Nucleation of superconductivity in a film in a stepped magnetic field

The linearized Ginzburg–Landau operator H = −∂²/∂x² + (−i∂/∂y − A(x))² acts in the continuum strip, with ∂ψ/∂x = ½ψ at x = 0 and ∂ψ/∂x = 0 at x = 4. The field B = A′ is 2 for 0 < x < 1.5, 1 for 1.5 < x < 2.5 and 0.5 for 2.5 < x < 4, and A(0) = 0. Enclose E, the bottom of the spectrum.

Bounds are rounded outwards (lower ones down, upper ones up), and the parabolas' minima are rounded down. Gaps come from the printed numbers.

Here A = 2x, x + 1.5 and ½x + 2.75 in turn. For ψ = e^(iky)f(x), the potential for f is (A − k)², with lowest level E(k).

From above, take f = −9 + 10x − x² on 1 < x < 4, and 0 elsewhere.
x | ∫f² | ∫f′² | ∫Af² | ∫A²f²
1 to 1.5 | 1163/480 | 169/6 | 1277/192 | 61657/3360
1.5 to 2.5 | 12203/240 | 109/3 | 88709/480 | 1134289/1680
2.5 to 4 | 39573/160 | 39/2 | 1400931/1280 | ≈4854.06
The best k is ⟨A⟩ ≈ 4.27791, with energy 0.2794 + 18.4550 − 18.3005, so E ≤ 0.434.

A ranges from 0 to 4.75, and beyond those k the potential only rises. In between, E(k) − k² is a minimum of functions linear in k, so it's concave and lies above its chords. Fine step potentials bound E(k) at each node:
k | E(k) ≥ | parabola below E back to the last node (rounded) | its minimum
0 | 2.692 | – | –
1.7 | 1.547 | k² − 2.3735k + 2.6920 | 1.283 at 1.19
3 | 1.199 | k² − 4.9677k + 7.1021 | 0.932 at 2.48
3.9 | 0.502 | k² − 7.6744k + 15.2223 | 0.498 at 3.84
4.1 | 0.419 | k² − 8.4150k + 18.1105 | 0.419 at 4.1
4.3 | 0.390 | k² − 8.5450k + 18.6435 | 0.389 at 4.27
4.75 | 0.555 | k² − 8.6833k + 19.2383 | 0.388 at 4.34
The weakest stretch, 4.3 to 4.75, gives E ≥ 0.388.

Finite elements at k = 4.298 give E ≤ 0.390125. Adding nodes where the bound is weakest, with each E(k) bounded to five places:
nodes | weakest k | lower | gap/max abs(B) | seconds
2 | 2.60 | −4.1 | 2.2 | 0.09
4 | 4.06 | 0.07 | 0.16 | 0.1
7 | 4.34 | 0.3883 | 9.1e-4 | 0.2
10 | 4.29 | 0.390057 | 3.4e-5 | 0.3
With 10 nodes, the parabolas stay above the unrounded upper bound outside [4.26, 4.32], so any minimizing k lies there.

At k = 4.298, ⟨x⟩ ≈ 3.16, ⟨(A − k)²⟩ ≈ 0.140 and E″ ≈ 1.5, and the regions hold 0.0077, 0.1429 and 0.8494 of the state (uncertified). The commutator bound H ≥ B ≥ 0.5 is false here, as it omits a boundary term.